Handy–Bessis bounds for a symmetric top in the potential 3 cos²θ − 15 cos⁶θ, with M = 1 and K = 2

A symmetric top, whose axis is at an angle θ to a field, has H = J² + V with V = 3 cos²θ − 15 cos⁶θ. Energies are in units of the rotational constant B, and leave out the constant (A − B)K². The angular momentum is M = 1 about the field and K = 2 about the axis, and J is not truncated. Bound the lowest level of this sector, E₀.

Bounds, including derived ones, are rounded outwards (lower ones down, upper ones up). Widths and widening factors come from the printed numbers, and keep two significant digits.

Let z = cos θ, with a prime for d/dz. The lowest state has no node, so μₜ = ∫zᵗ Gψ dz, with G = (1 − z)^(1/2) (1 + z)^(3/2), are the moments of a positive measure. For a test function Gh, (H − E)Gh = GR with
  R = (z² − 1)h″ + (6z − 2)h′ + (−15z⁶ + 3z² + 6 − E)h.
At E = E₀, ∫GRψ dz = 0. Taking h = zᵗ gives
  −15μₜ₊₆ + 3μₜ₊₂ + [(t + 2)(t + 3) − E]μₜ − 2tμₜ₋₁ − t(t − 1)μₜ₋₂ = 0
With μ₀ = 1, in terms of E, μ₁, μ₂, μ₃, μ₄ and μ₅,
  μ₆ = (6 − E + 3μ₂)/15
  μ₇ = (−2 + 12μ₁ − Eμ₁ + 3μ₃)/15
  μ₈ = (−2 − 4μ₁ + 20μ₂ − Eμ₂ + 3μ₄)/15
  μ₉ = (−6μ₁ − 6μ₂ + 30μ₃ − Eμ₃ + 3μ₅)/15

Their Hankel matrix must be positive, also when weighted by 1 − z². For instance,
  μ₄μ₆ − μ₅² = (6μ₄ − Eμ₄ + 3μ₂μ₄ − 15μ₅²)/15 ≥ 0
  μ₆μ₈ − μ₇² = (−16 + 2E + 24μ₁ + 114μ₂ − 26Eμ₂ + E²μ₂ + 12μ₃ + 18μ₄ − 3Eμ₄ − 144μ₁² + 24Eμ₁² − E²μ₁² − 12μ₁μ₂ − 72μ₁μ₃ + 6Eμ₁μ₃ + 60μ₂² − 3Eμ₂² + 9μ₂μ₄ − 9μ₃²)/225 ≥ 0
Where that fails, some h has R > 0, which the integral above forbids at E₀. At E = 4,
  h = z⁴ − z³ + 0.6z² − 0.3z + 0.45
  h′ = 4z³ − 3z² + 1.2z − 0.3
  h″ = 12z² − 6z + 1.2
  R = −15z¹⁰ + 15z⁹ − 9z⁸ + 4.5z⁷ − 3.75z⁶ − 3z⁵ + 39.8z⁴ − 34.9z³ + 4.95z² + 1.2z + 0.3
R is positive for −1 < z < 1, with minimum 0.046 at z ≈ 0.587. As h > 0 too, the local energy E + R/h exceeds E, and E₀ > 4 (Barta).
At E = 5.44,
  h = z⁸ + 0.2z⁵ + 0.7z⁴ + 0.3z³ + 0.14z² + 0.36z + 1.95
  h′ = 8z⁷ + z⁴ + 2.8z³ + 0.9z² + 0.28z + 0.36
  h″ = 56z⁶ + 4z³ + 8.4z² + 1.8z + 0.28
  R = −15z¹⁴ − 3z¹¹ − 7.5z¹⁰ − 4.5z⁹ + 102.46z⁸ − 20.8z⁷ − 83.15z⁶ + 11.012z⁵ + 24.012z⁴ − 1.152z³ − 2.3116z² + 0.0016z + 0.092
R is positive for −1 < z < 1, with minimum 0.013 at z ≈ 0.271. Also h > 0, so E₀ > 5.44.
At E = 7,
  h = −1
  h′ = 0
  h″ = 0
  R = 15z⁶ − 3z² + 1
R is positive for −1 < z < 1, with minimum 0.48 at z ≈ ±0.508. Here h < 0, so the local energy E + R/h is below E, and E₀ < 7.
At E = 5.7,
  h = −z⁶ − 3z⁵ − z³ − 1.2z − 5.83
  h′ = −6z⁵ − 15z⁴ − 3z² − 1.2
  h″ = −30z⁴ − 60z³ − 6z
  R = 15z¹² + 45z¹¹ + 15z⁹ − 3z⁸ + 9z⁷ + 21.15z⁶ − 141.9z⁵ + 60z⁴ + 32.1z³ − 11.49z² − 1.56z + 0.651
R is positive for −1 < z < 1, with minimum 0.037 at z ≈ 0.753. Here h < 0, so the local energy E + R/h is below E, and E₀ < 5.7.
The table has the best bounds found as more moments are used, each with an exactly checked h. Diagonalization guides the search for E. The interval's width is relative to the first excitation energy in this sector, E₁ − E₀ ≈ 5.34.

moments up to | matrix size | E₀ | width | seconds
z⁶ | 4 | [−6.1, 6.6] | 2.4 | 0.02
z⁸ | 5 | [1.0, 6.6] | 1.0 | 0.03
z¹⁰ | 6 | [4.2, 5.94] | 0.33 | 0.03
z¹² | 7 | [5.27, 5.63] | 0.067 | 0.05
z¹⁴ | 8 | [5.461, 5.531] | 0.013 | 0.06
z¹⁶ | 9 | [5.496, 5.5070] | 0.0021 | 0.07
z²⁰ | 11 | [5.50222, 5.50242] | 3.7×10⁻⁵ | 0.1
z²⁴ | 13 | [5.5023235, 5.5023258] | 4.3×10⁻⁷ | 0.2
z²⁸ | 15 | [5.50232465, 5.50232468] | 5.6×10⁻⁹ | 0.2

With moments up to z¹²: leaving out the matrix weighted by 1 − z² widens the interval to [−192.8, 5.63], by a factor of 550.

E₀ is concave in the coefficient of z² in V, with slope ⟨z²⟩. The same method gives E₀ ≥ 5.3001643 at 2.4 and E₀ ≥ 5.6960897 at 3.6. The chords to E₀ ≤ 5.50232468 at 3 put ⟨z²⟩ in [0.322, 0.337], and diagonalization gives 0.330.

Perturbation theory about the free top multiplies its lowest state by 1 + h₁ + h₂ + …, with
  h₁ = (185z + 15z² + 175z³ + 315z⁴ + 84z⁵ + 350z⁶)/1540
Its partial sums, of the terms as rounded, compare with the best bounds on E₀ as follows.

order | energy term | sum | (sum − nearer bound)/(E₁ − E₀)
0 and 1 | 442/77 ≈ 5.740260 | 5.740260 | 0.045
2 | ≈ −0.162817 | 5.577443 | 0.014
3 | ≈ −0.054528 | 5.522915 | 0.0039
4 | ≈ −0.016223 | 5.506692 | 8.2×10⁻⁴
5 | ≈ −0.003949 | 5.502743 | 7.8×10⁻⁵
6 | ≈ −0.000618 | 5.502125 | −3.7×10⁻⁵

Let E* be the lowest level for M = 2. With test functions (1 + z)² h,
  R = (z² − 1)h″ + (6z − 4)h′ + (−15z⁶ + 3z² + 6 − E)h
  −15μₜ₊₆ + 3μₜ₊₂ + [(t + 2)(t + 3) − E]μₜ − 4tμₜ₋₁ − t(t − 1)μₜ₋₂ = 0
  μ₆ = (6 − E + 3μ₂)/15
  μ₇ = (−4 + 12μ₁ − Eμ₁ + 3μ₃)/15
  μ₈ = (−2 − 8μ₁ + 20μ₂ − Eμ₂ + 3μ₄)/15
At E = 1.5,
  h = z⁶ − 2z⁵ + 1.7z⁴ − 0.7z³ + 0.35z² − 0.13z + 0.117
  h′ = 6z⁵ − 10z⁴ + 6.8z³ − 2.1z² + 0.7z − 0.13
  h″ = 30z⁴ − 40z³ + 20.4z² − 4.2z + 0.7
  R = −15z¹² + 30z¹¹ − 25.5z¹⁰ + 10.5z⁹ − 2.25z⁸ − 4.05z⁷ + 73.845z⁶ − 135.1z⁵ + 79.9z⁴ − 7.54z³ − 5.174z² + 0.035z + 0.3465
R is positive for −1 < z < 1, with minimum 0.0059 at z ≈ 0.423. Also h > 0, so E* > 1.5.
At E = 2,
  h = −z⁶ + 2z⁴ − 2.4z³ + z² − 0.57z − 0.051
  h′ = −6z⁵ + 8z³ − 7.2z² + 2z − 0.57
  h″ = −30z⁴ + 24z² − 14.4z + 2
  R = 15z¹² − 30z¹⁰ + 36z⁹ − 18z⁸ + 8.55z⁷ − 63.235z⁶ + 16.8z⁵ + 113z⁴ − 100.91z³ + 22.647z² + 0.7z + 0.076
R is positive for −1 < z < 1, with minimum 0.0022 at z ≈ 0.910. Here h changes sign at z ≈ −0.0770. Kept only where h < 0, so that hR < 0, the test function is a trial state of energy below E, so E* < 2.
Moments up to z²⁸ put E* in [1.73998485, 1.73998487], and E* − E₀ in [−3.76233983, −3.76233978].